A donor in an oblate valley and a magnetic field

The masses along x, y and z are 1, 1 and 0.5. In effective atomic units H = ½(p_x + A_x)² + ½(p_y + A_y)² + p_z² − 1/r, with A = 1.5(−y, x, 0) for a field B = 3. Enclose E, the lowest level with L_z = m = −1 and even parity under z → −z, in the 3D continuum.

Bounds are rounded outwards (lower ones down, upper ones up). Gaps and percentages come from the printed numbers.

Without the attraction the spectrum starts at E₀ = 1.5, the lowest Landau level.

Lowering every inverse mass to 1 and dropping the harmonic term leaves a Coulomb level with n = 2, so E ≥ −1/(2·1·2²) − 1.5 ≥ −1.6250. From above, the trial function r e^(−λr) with nℓ = 2p has ⟨H⟩ = 0.6λ² − 0.5λ − 1.5 + 6.75/λ², and λ = 1.9 gives E ≤ 1.5859.

To prove E ≥ ε, show that H − ε has no negative eigenvalue. For a share t of the kinetic energy, write H − ε = [t(p² + λ²)/2 − 1/r] + W. The bracket is diagonal in the Sturmians, which are Coulomb functions with the common exponent λ and ⟨1/r⟩ = 1. Its entries are tλn − 1, with n = radial nodes + ℓ + 1, so only the first few are negative. W is a sum of squares ‖Xψ‖². Projecting each Xψ on a few Sturmians can only lower it, and leaves a finite matrix (Bazley–Fox).

Take t = 1, λ = 0.2 and ε = −1.5201, so that W = 1.125(x² + y²) + 0.5p_z² + 0.0001. Drop the last term, which is positive. Let c₁ to c₈ be ψ's coefficients on (nℓ) = 2p, 3p, 4p, 4f, 5p, 5f, 6p, 6f. The bracket is nonnegative on all others, and on these it gives
  −0.6c₁² − 0.4c₂² − 0.2c₃² − 0.2c₄² + 0.2c₇² + 0.2c₈².
Projected on n ≤ 4, the term in x² + y² adds
  1687.5(c₁ − (3/2)c₂ + (3√10/10)c₃ − (2√15/15)c₄ − (√5/10)c₅ + (√30/30)c₆)²
  + 2953.1(c₂ − (3√10/5)c₃ + (8√15/105)c₄ + (3√5/5)c₅ − 0.57380c₆ − (2√35/35)c₇ + (2√15/35)c₈)²
  + 1546.9(c₃ − (25√2/22)c₅ + (2√14/11)c₇)²
  + 1767.9(c₄ − (29√2/44)c₆ + (3/11)c₈)²
  + 223.72(c₅ − (2√7/7)c₇)²
  + 1035.5(c₆ − (√2/3)c₈)².
The term in p_z² adds
  0.038095(c₁ + (3/8)c₂ − (√10/10)c₃ − (2√15/5)c₄ − (3√5/40)c₅ − (√30/10)c₆)²
  + 0.037500(c₂ − (√5/5)c₅ − (4√30/15)c₆)².
The sum has the diagonal 1687, 6750, 13697, 2475, 9619, 3600, 1181, 506. Eliminating c₈ down to c₁ gives the pivots 506, 1085, 198, 762, 7.94, 323, 100, 2.54. With no negative pivots, E ≥ −1.5201.

Now every square is projected on n ≤ N + 1 and ℓ ≤ max ℓ + 1. The upper bound is Rayleigh–Ritz's on n ≤ N, with its own λ, and both are checked in interval arithmetic.
N | max ℓ | functions | λ | t | lower | upper | gap/binding | seconds, given λ
2 | 1 | 1 | 2.5 | 0.13 | 0.70 | 1.59 | 1.5 | 0.06
3 | 2 | 2 | 2.7 | 0.11 | 0.76 | 1.37 | 1.0 | 0.1
4 | 3 | 4 | 2.3 | 0.11 | 0.835 | 1.05 | 0.35 | 0.09
6 | 5 | 9 | 2.3 | 0.11 | 0.873 | 0.945 | 0.12 | 0.09
8 | 7 | 16 | 2.3 | 0.1 | 0.8834 | 0.911 | 0.045 | 0.09
11 | 10 | 30 | 3 | 0.081 | 0.8874 | 0.8963 | 0.015 | 0.08
15 | 14 | 56 | 3 | 0.081 | 0.88898 | 0.8905 | 0.0025 | 0.08
21 | 18 | 108 | 4 | 0.055 | 0.889186 | 0.88946 | 4.5e-4 | 0.1
29 | 22 | 198 | 4 | 0.055 | 0.8892163 | 0.889268 | 8.5e-5 | 0.1
41 | 28 | 378 | 5 | 0.039 | 0.88922128 | 0.8892260 | 7.7e-6 | 0.4
56 | 36 | 684 | 6 | 0.029 | 0.88922164 | 0.88922188 | 3.9e-7 | 2
The binding energy obeys 0.61077812 ≤ E₀ − E ≤ 0.61077836, and relative gaps use its lower end. The earlier lower bounds fall short of the best upper one by 412% (heaviest mass) and 394% (the worked projection).

At N = 29 and ε = 0.8892163, W = 0.4725|p_x − ip_y − 1.5i(x − iy)|² + 0.061875(x² + y²) + 0.9725p_z² + 0.0057837. Without the term in |p_x − ip_y − 1.5i(x − iy)|², the bound is 0.62; without x² + y², the bound is 0.811; without p_z², the bound is 0.51.

Keeping only the lowest angular momenta, at N = 29 and the same λ, with t searched afresh:
max ℓ | its weight in ψ at N = 56 (uncertified) | lower | upper
1 | 0.7585 | 0.790 | 1.32
3 | 0.1737 | 0.855 | 1.01
5 | 0.0472 | 0.877 | 0.932
7 | 0.0140 | 0.8851 | 0.906
9 | 0.0044 | 0.8877 | 0.8960

The best Ritz function's moments (uncertified), with the first trial's in brackets, are ⟨1/r⟩ ≈ 0.763 (0.950), ⟨x² + y²⟩ ≈ 1.23 (1.66), ⟨z²⟩ ≈ 2.04 (0.416), ⟨p_x² + p_y²⟩ ≈ 3.26 (2.89) and ⟨p_z²⟩ ≈ 0.138 (0.722).

Varying B:
B | E₀ | binding at least | at most
0.9 | 0.45 | 0.38773 | 0.38774
2.1 | 1.05 | 0.53401 | 0.53402
3 | 1.5 | 0.61077 | 0.61078
4.2 | 2.1 | 0.69272 | 0.69275

The sector's lowest level of H + gp_z² is concave in g, and its slope is the mean ⟨p_z²⟩. So the chords between lower bounds at ±g and E ≤ 0.88922188 enclose that mean.
g | lower at g | lower at −g | mean ≥ | ≤
0.3 | 0.92561953 | 0.84071677 | 0.121 | 0.162
0.03 | 0.89329783 | 0.88502902 | 0.1358 | 0.1398
0.003 | 0.88963439 | 0.88880772 | 0.13750 | 0.13806